BHe⁶⁺ at a bond length of 5, lowest π state: a moment bootstrap for the energy, and which identities to add

An electron moves around two fixed nuclei on the z axis: A, of charge 5, at z = −2.5, and B, of charge 2, at z = 2.5. The boron nucleus is A, not B. The electron's distances are a from A and b from B. E is the lowest level with angular momentum 1 about the z axis. In atomic units, without the constant Coulomb energy between A and B,
  H = −∇²/2 + V, with V = −5/a − 2/b.
A large variational calculation gives E ≈ −3.52193 (computed), and the continuum for this symmetry starts at 0. The task is to prove a lower bound without a basis set.

Use the prolate spheroidal coordinates λ = (a + b)/5 and μ = (a − b)/5, and let p = λ² − μ², so that λ ≥ 1, −1 ≤ μ ≤ 1 and V = 6μ/(5p) − 14λ/(5p). The lowest state is unique and has no nodes beyond those that its symmetry forces, so it is χ times a function of λ and μ, where χ = x + iy. As ∇²χ = 0, ∇²(χf) = χΔf, where Δf = ∇²f + 2∇χ·∇f/χ. Then
  |∇λ|² = 4(λ² − 1)/(25p), |∇μ|² = 4(1 − μ²)/(25p), ∇λ·∇μ = 0, Δλ = 16λ/(25p), Δμ = −16μ/(25p).

Let ψ be the lowest state, ⟨X⟩ the mean of X with weight |ψ|², and g = ∇ ln(ψ/χ). For any function f, ⟨f(H − E)⟩ = 0, which after integrating by parts reads
  ⟨f|g|²/2 + f(V − E) − Δf/4⟩ = 0.
For any vector field Y, integrating by parts gives
  ⟨Y·g + div Y/2⟩ = 0,
where div includes the weight |χ|², so that div(h∇v) = ∇h·∇v + hΔv. Here Y and ∇f must stay bounded near the charges, have no jumps, and grow at most like a power, so that no boundary term is left. The bootstrap keeps a few of these identities, forgets that they come from a wave function, and allows any probability distribution of the configuration and of g that satisfies them. The bound is the lowest energy of any allowed distribution. An identity that this distribution already satisfies can't improve it alone. One that it violates may not either, if other distributions tie with it. To prove a bound, add the identities with multipliers, so that f and Y become sums. Completing the square in g gives
  ⟨f(V − E) − Δf/4 + div Y/2 − |Y|²/(2f)⟩ ≤ 0, provided that f ≥ 0.
So if the function in these brackets is nowhere negative with E₀ in place of E, then (E − E₀)⟨f⟩ ≥ 0, and E ≥ E₀. “Proved” means that this was verified rigorously for all configurations by Bernstein subdivision. Proved bounds are rounded down, and the gaps and their percentages come from the bounds and E as printed. Limits are for ε → 0⁺, and a vanishing probability can still add to a mean that is large there. The distributions are rounded, so they meet even the kept identities only to within about 3% of their terms.

Each round scans a list of 28 simple identities for single additions, taking each f with its matching Y. It also looks for groups, by adding all the identities up to some degree and, if they gain, dropping the least useful in turn. It sets aside additions that gain too little, are numerically doubtful, or would bring more than 6 new identities or 17 in all. Of the rest it keeps the one with the largest estimate of ln(old gap/new gap)/(n + 1), even if another has a better bound. Here n is the number of identities added, and the gap is to the computed E. Any other additions shown are picked afterwards, and only if their bounds are worse and don't nearly tie. The tests on the distributions also come afterwards, and play no part in the choice.

Start with (1) and (2):
  (1) f = 1: ⟨|g|²⟩/2 + 6⟨μ/p⟩/5 − 14⟨λ/p⟩/5 − E = 0.
  (2) Y = ∇λ: ⟨∇λ·g⟩ + 8⟨λ/p⟩/25 = 0.
With f = 1 and Y = 12.5∇λ, E ≥ −12.5 is proved, which leaves a gap of 9.0 to the computed E.
The allowed distribution with the lowest energy is about this one (computed), which no wave function has:
  probability 1 at λ = 1/ε + 1, μ = 0 (far away, in the midplane), with g = −12.5∇λ
  probability 12ε at λ = 1, μ = ε − 1 (at A), with g = −12.5∇λ

Round 1. Some of the candidate identities, tested on this distribution with E = −12.5:
  (3) f = μ: ⟨μ|g|²⟩/2 + 4⟨μ/p⟩/25 − 14⟨λμ/p⟩/5 + 6⟨μ²/p⟩/5 − E⟨μ⟩ = 0.
    Here the left side is 0 − 1.0 + 16.8 + 7.2 + 0 ≈ 23.0.
  (4) Y = μ∇λ: ⟨μ∇λ·g⟩ + 8⟨λμ/p⟩/25 = 0.
    Here the left side is 0 − 1.92 ≈ −1.92.
  (5) Y = ∇μ: ⟨∇μ·g⟩ − 8⟨μ/p⟩/25 = 0.
    Here the left side is 0 + 1.92 ≈ 1.92.
  (6) Y = μ∇μ: ⟨μ∇μ·g⟩ + 2⟨1/p⟩/25 − 2⟨μ²/p⟩/5 = 0.
    Here the left side is 0 + 0.48 − 2.40 ≈ −1.92.
  (7) Y = λ∇μ: ⟨λ∇μ·g⟩ − 8⟨λμ/p⟩/25 = 0.
    Here the left side is 0 + 1.92 ≈ 1.92.
Adding identities to those kept so far would give (computed):
  (3) and (4): E ≥ −12.0
  (5): E ≥ −6.1
  (6): E ≥ −3.8
  (7): E ≥ −7.2
  (4): no gain (meaning under about 1% of what is left to gain)
Keep (6). With f = 1 and Y = 6.6∇λ − 7μ∇μ, E ≥ −3.77 is proved, which leaves a gap of 0.25.
The allowed distribution with the lowest energy is about this one (computed), which no wave function has:
  probability 1 at λ = 1.164, μ = −0.86 (0.76 from A), with g = −6.6∇λ − 6.02∇μ

Round 2. Some of the candidate identities, tested on this distribution with E = −3.77:
  (5) as above.
    Here the left side is −0.408 + 0.447 ≈ 0.039.
  (3) as above.
    Here the left side is −2.78 − 0.22 + 4.56 + 1.44 − 3.24 ≈ −0.24.
  (8) f = μ²: ⟨μ²|g|²⟩/2 − 2⟨1/p⟩/25 + 2⟨μ²/p⟩/5 − 14⟨λμ²/p⟩/5 + 6⟨μ³/p⟩/5 − E⟨μ²⟩ = 0.
    Here the left side is 2.39 − 0.13 + 0.48 − 3.92 − 1.24 + 2.79 ≈ 0.37.
  (9) Y = μ²∇λ: ⟨μ²∇λ·g⟩ + 8⟨λμ²/p⟩/25 = 0.
    Here the left side is −0.450 + 0.448 ≈ −0.002.
  (4) as above.
    Here the left side is 0.524 − 0.521 ≈ 0.003.
Adding identities to those kept so far would give (computed):
  (8) and (9): E ≥ −3.573
  (3), (4) and (5): E ≥ −3.532
  (5): E ≥ −3.607
Keep (3), (4) and (5). Leaving one of them out would give, for example (computed):
  (3) and (5) alone: E ≥ −3.607
  (4) and (5) alone: E ≥ −3.607
With f = 1 − 0.98μ and Y = (6.326 − 6.2μ)∇λ + (5.24 − 6.562μ)∇μ, E ≥ −3.5324 is proved, which leaves a gap of 0.010.
The allowed distribution with the lowest energy is about this one (computed), which no wave function has:
  probability 0.942 at λ = 1.171, μ = −0.85 (0.80 from A), with g = −6.33∇λ − 5.9∇μ
  probability 0.058 at λ = 1.17, μ = 0.8 (0.93 from B), with g = −6.32∇λ + 0.044∇μ

Round 3. Some of the candidate identities, tested on this distribution with E = −3.5324:
  (10) Y = λμ∇μ: ⟨λμ∇μ·g⟩ + 2⟨λ/p⟩/25 − 2⟨λμ²/p⟩/5 = 0.
    Here the left side is 0.379 + 0.143 − 0.515 ≈ 0.007.
  (11) Y = λ∇λ: ⟨λ∇λ·g⟩ + 2⟨λ²/p⟩/5 − 2⟨1/p⟩/25 = 0.
    Here the left side is −0.674 + 0.840 − 0.123 ≈ 0.043.
  (8) as above.
    Here the left side is 2.12 − 0.12 + 0.44 − 3.61 − 1.02 + 2.54 ≈ 0.35.
  (12) Y = μ²∇μ: ⟨μ²∇μ·g⟩ + 4⟨μ/p⟩/25 − 12⟨μ³/p⟩/25 = 0.
    Here the left side is −0.275 − 0.187 + 0.408 ≈ −0.054.
  (13) f = λ²: ⟨λ²|g|²⟩/2 + 2⟨1/p⟩/25 − 2⟨λ²/p⟩/5 − 14⟨λ³/p⟩/5 + 6⟨λ²μ/p⟩/5 − E⟨λ²⟩ = 0.
    Here the left side is 4.04 + 0.12 − 0.84 − 6.89 − 1.93 + 4.84 ≈ −0.66.
  (9) as above.
    Here the left side is −0.413 + 0.412 ≈ −0.001.
  (7) as above.
    Here the left side is −0.445 + 0.439 ≈ −0.006.
Adding identities to those kept so far would give (computed):
  (10): no gain
  (8), (9), (11), (12) and (13): E ≥ −3.5225
  (7): no gain
  (12): E ≥ −3.5314
Keep (8), (9), (11), (12) and (13). Leaving one of them out would give, for example (computed):
  (8), (11), (12) and (13) alone: E ≥ −3.5253
  (8), (9), (11) and (13) alone: E ≥ −3.5254
With f = 1 − 0.57234μ + 0.013λ² − 0.3795μ² and Y = (6.06197 + 0.389λ − 3.65μ − 2.523μ²)∇λ + (5.529 − 4.6729μ − 2.6μ²)∇μ, E ≥ −3.52251 is proved, which leaves a gap of 0.00058.
The allowed distribution with the lowest energy is left out, because once rounded it would make an addition that gains look useless.

Round 4. Some of the candidate identities:
  (14) Y = λ²∇μ: ⟨λ²∇μ·g⟩ − 8⟨λ²μ/p⟩/25 = 0.
  (15) Y = λμ∇λ: ⟨λμ∇λ·g⟩ + 2⟨λ²μ/p⟩/5 − 2⟨μ/p⟩/25 = 0.
  (16) f = μ³: ⟨μ³|g|²⟩/2 − 6⟨μ/p⟩/25 + 18⟨μ³/p⟩/25 − 14⟨λμ³/p⟩/5 + 6⟨μ⁴/p⟩/5 − E⟨μ³⟩ = 0.
  (17) Y = μ³∇λ: ⟨μ³∇λ·g⟩ + 8⟨λμ³/p⟩/25 = 0.
  (18) Y = λ²∇λ: ⟨λ²∇λ·g⟩ + 12⟨λ³/p⟩/25 − 4⟨λ/p⟩/25 = 0.
Adding identities to those kept so far would give (computed):
  (14): E ≥ −3.52247
  (15): E ≥ −3.52240
  (16) and (17): E ≥ −3.52214
  (18): E ≥ −3.52246
Keep (16) and (17). Leaving one of them out would give, for example (computed):
  (16) alone: E ≥ −3.52236
  (17) alone: no gain
With f = 1 − 0.56433μ + 0.012λ² − 0.373μ² + 0.007μ³ and Y = (6.06792 + 0.3713λ − 3.6μ − 2.48μ² + 0.04μ³)∇λ + (5.5532 − 4.5961μ − 2.6μ²)∇μ, E ≥ −3.52215 is proved, which leaves a gap of 0.00022.
The allowed distribution with the lowest energy is about this one (computed), which no wave function has:
  probability 0.502 at λ = 1.139, μ = −0.91 (0.57 from A), with g = −6.32∇λ − 6.24∇μ
  probability 0.2 at λ = 1.46, μ = −0.7 (1.9 from A), with g = −6.4∇λ − 6.07∇μ
  probability 0.2 at λ = 1.055, μ = −0.66 (0.99 from A), with g = −6.34∇λ − 6.1∇μ
  probability 0.098 at λ = 1.4, μ = −0.94 (1.2 from A), with g = −6.36∇λ − 6.22∇μ

Round 5. Some of the candidate identities, tested on this distribution with E = −3.52215:
  (7) as above.
    Here the left side is −0.484 + 0.499 ≈ 0.015.
  (15) as above.
    Here the left side is 0.618 − 0.732 + 0.107 ≈ −0.007.
  (19) f = λμ: ⟨λμ|g|²⟩/2 + 6⟨λμ²/p⟩/5 − 14⟨λ²μ/p⟩/5 − E⟨λμ⟩ = 0.
    Here the left side is −3.13 + 1.61 + 5.12 − 3.50 ≈ 0.10.
  (18) as above.
    Here the left side is −0.93 + 1.23 − 0.29 ≈ 0.01.
  (14) as above.
    Here the left side is −0.569 + 0.585 ≈ 0.016.
Adding identities to those kept so far would give (computed):
  (7): E ≥ −3.522101
  (15): E ≥ −3.522102
  (15) and (19): E ≥ −3.522102
  (18): E ≥ −3.522095
  (14): E ≥ −3.522089
Keep (14). With f = 1 − 0.5746μ + 0.013λ² − 0.3573μ² + 0.0077μ³ and Y = (5.98389 + 0.391λ − 3.67μ − 2.293μ² + 0.04μ³)∇λ + (5.4496 − 4.6359μ + 0.08λ² − 2.5μ²)∇μ, E ≥ −3.522093 is proved, which leaves a gap of 0.00016.
One more round was tried, but did not end in a better proved bound.

With 14 identities, the gap is 0.0018% of the first one, and 0.0046% of the binding energy.